Ground-state bootstrap of a circuit of four Josephson junctions on three islands

Superconducting islands 1, 2 and 3 and the ground, 0, are joined by the junctions 1–2, 2–0, 2–3 (area 0.5, flux phase π/2) and 3–0. A junction of the default area, 1, has capacitance C and Josephson energy 6, in units of e²/2C. A further capacitance C joins 1–3. H = 4nᵀc⁻¹n + V, where c is the capacitance matrix in units of C, nⱼ = −i ∂/∂φⱼ counts Cooper pairs, with no cut-off, and
  V = −6 cos φ₂ − 6 cos φ₃ − 6 cos(φ₁ − φ₂) + 3 sin(φ₂ − φ₃).
Bound the ground energy E₀ on both sides.

Bounds, including derived ones, are rounded outwards (lower ones down, upper ones up). Gaps and growth factors come from the printed numbers.

Here c = [2, −1, −1; −1, 2.5, −0.5; −1, −0.5, 2.5], so the charging energy is (12n₁² + 12n₁n₂ + 12n₁n₃ + 8n₂² + 8n₂n₃ + 8n₃²)/3. For an angle θ, write i[H, θ] = 2κm with [θ, m] = i, and V′ = i[m, V]. The stationarity of m sin tθ is the recursion 2κt⟨m cos tθ m⟩ = ⟨V′ sin tθ⟩ − ½κt³⟨cos tθ⟩. For instance, at t = 1:
  θ = φ₁ − φ₂: κ = 8/3, m = 0.75n₁ − 0.25n₂ + 0.25n₃, V′ = −1.5 sin φ₂ + 1.5 sin φ₃ + 6 sin(φ₁ − φ₂) − 1.5 cos(φ₂ − φ₃)
    ⟨m cos θ m⟩ = (36 + 9⟨cos φ₁⟩ − 9⟨sin(φ₁ − φ₃)⟩ − 16⟨cos(φ₁ − φ₂)⟩ − 9⟨cos(φ₁ − φ₂ + φ₃)⟩ + 9⟨cos(φ₁ − φ₂ − φ₃)⟩ − 9⟨cos(φ₁ − 2φ₂)⟩ − 36⟨cos(2φ₁ − 2φ₂)⟩ − 9⟨sin(φ₁ − 2φ₂ + φ₃)⟩)/64
  θ = φ₂: κ = 8/3, m = 0.75n₁ + n₂ + 0.5n₃, V′ = 6 sin φ₂ + 3 sin φ₃ − 1.5 sin(φ₁ − φ₂) + 1.5 cos(φ₂ − φ₃)
    ⟨m cos θ m⟩ = (36 + 9⟨cos φ₁⟩ − 16⟨cos φ₂⟩ + 9⟨sin φ₃⟩ − 36⟨cos 2φ₂⟩ − 18⟨cos(φ₂ + φ₃)⟩ + 18⟨cos(φ₂ − φ₃)⟩ − 9⟨cos(φ₁ − 2φ₂)⟩ + 9⟨sin(2φ₂ − φ₃)⟩)/64

For a real periodic F, H is the local energy ε = (H exp F)/exp F plus a positive form in the operators ∂ⱼ − ∂ⱼF. Take
  F = 0.8 cos φ₂ + 0.8 cos φ₃ + 0.8 cos(φ₁ − φ₂) − 0.4 sin(φ₂ − φ₃)
  ∂₁F = −0.8 sin(φ₁ − φ₂)
  ∂₂F = −0.8 sin φ₂ + 0.8 sin(φ₁ − φ₂) − 0.4 cos(φ₂ − φ₃)
  ∂₃F = −0.8 sin φ₃ + 0.4 cos(φ₂ − φ₃)
  ε = (−208 − 32 cos φ₁ − 290 cos φ₂ + 32 sin φ₂ − 290 cos φ₃ − 32 sin φ₃ + 32 sin(φ₁ − φ₃) − 290 cos(φ₁ − φ₂) + 64 cos 2φ₂ + 64 cos(φ₂ + φ₃) − 64 cos(φ₂ − φ₃) + 145 sin(φ₂ − φ₃) + 64 cos 2φ₃ + 32 cos(φ₁ − φ₂ + φ₃) − 32 cos(φ₁ − φ₂ − φ₃) + 32 cos(φ₁ − 2φ₂) − 32 sin(2φ₂ − φ₃) − 32 sin(φ₂ − 2φ₃) + 64 cos(2φ₁ − 2φ₂) + 32 sin(φ₁ − 2φ₂ + φ₃) − 16 cos(2φ₂ − 2φ₃))/75
A sum of squares proves ε ≥ −12.9, so E₀ ≥ −12.9.

At level L, an operator O combines products of up to L of V's exponentials, and of up to L − 1 with one nⱼ. Every state has ⟨O†O⟩ ≥ 0, and the ground state is stationary and has ⟨O†[H, O]⟩ ≥ 0 too. The least and greatest ⟨H⟩ that they allow bound E₀, by exactly checked semidefinite duals. The gap is from the lower bound to the best trial energy, relative to the zero-point energy, E₀ − min V ≈ 8.01.

L | operators | lower, from ⟨O†O⟩ alone | lower | upper | gap | seconds
1 | 12 | −11.99 | −11.83 | none | 0.078 | 0.09
2 | 62 | −11.255 | −11.219 | −9.16 | 0.0020 | 42

Trial states give E₀ ≤ −9.35 (a product state) and E₀ ≤ −11.203 (all |nⱼ| ≤ 9). With constraints left out at level 2:

restriction | lower | distance from the best trial energy grows by
no exponential multiplies an nⱼ | −11.35 | ×9.2
no new operator uses φ₁ − φ₂ | −11.42 | ×14
no new operator uses φ₂ | −11.238 | ×2.2

The constraints bound other means too. The last two columns are uncertified.

mean of | certified at level 2, with ⟨H⟩ ≤ the trial energy | an optimum of ⟨O†O⟩ ≥ 0 at level 1 | product state
cos(φ₁ − φ₂) | [0.762, 0.774] | 0.77 | 0.55
cos φ₂ | [0.7288, 0.7357] | 0.74 | 0.79
sin(φ₂ − φ₃) | [−0.5031, −0.4965] | −0.50 | −0.39
cos φ₃ | [0.7288, 0.7357] | 0.74 | 0.74

With a flux phase of 0 on junction 2–3 instead, level 2 and a trial state put E₀ in [−12.593, −12.578], lower by at least 1.35. With a flux phase of π on junction 2–3 instead, level 2 and a trial state put E₀ in [−8.594, −8.571], higher by at least 2.60. The harmonic approximation min V + ½Σω, with min V ≈ −19.211 and ω ≈ 3.77, 6.60, 6.68, gives −10.686, which is provably too high.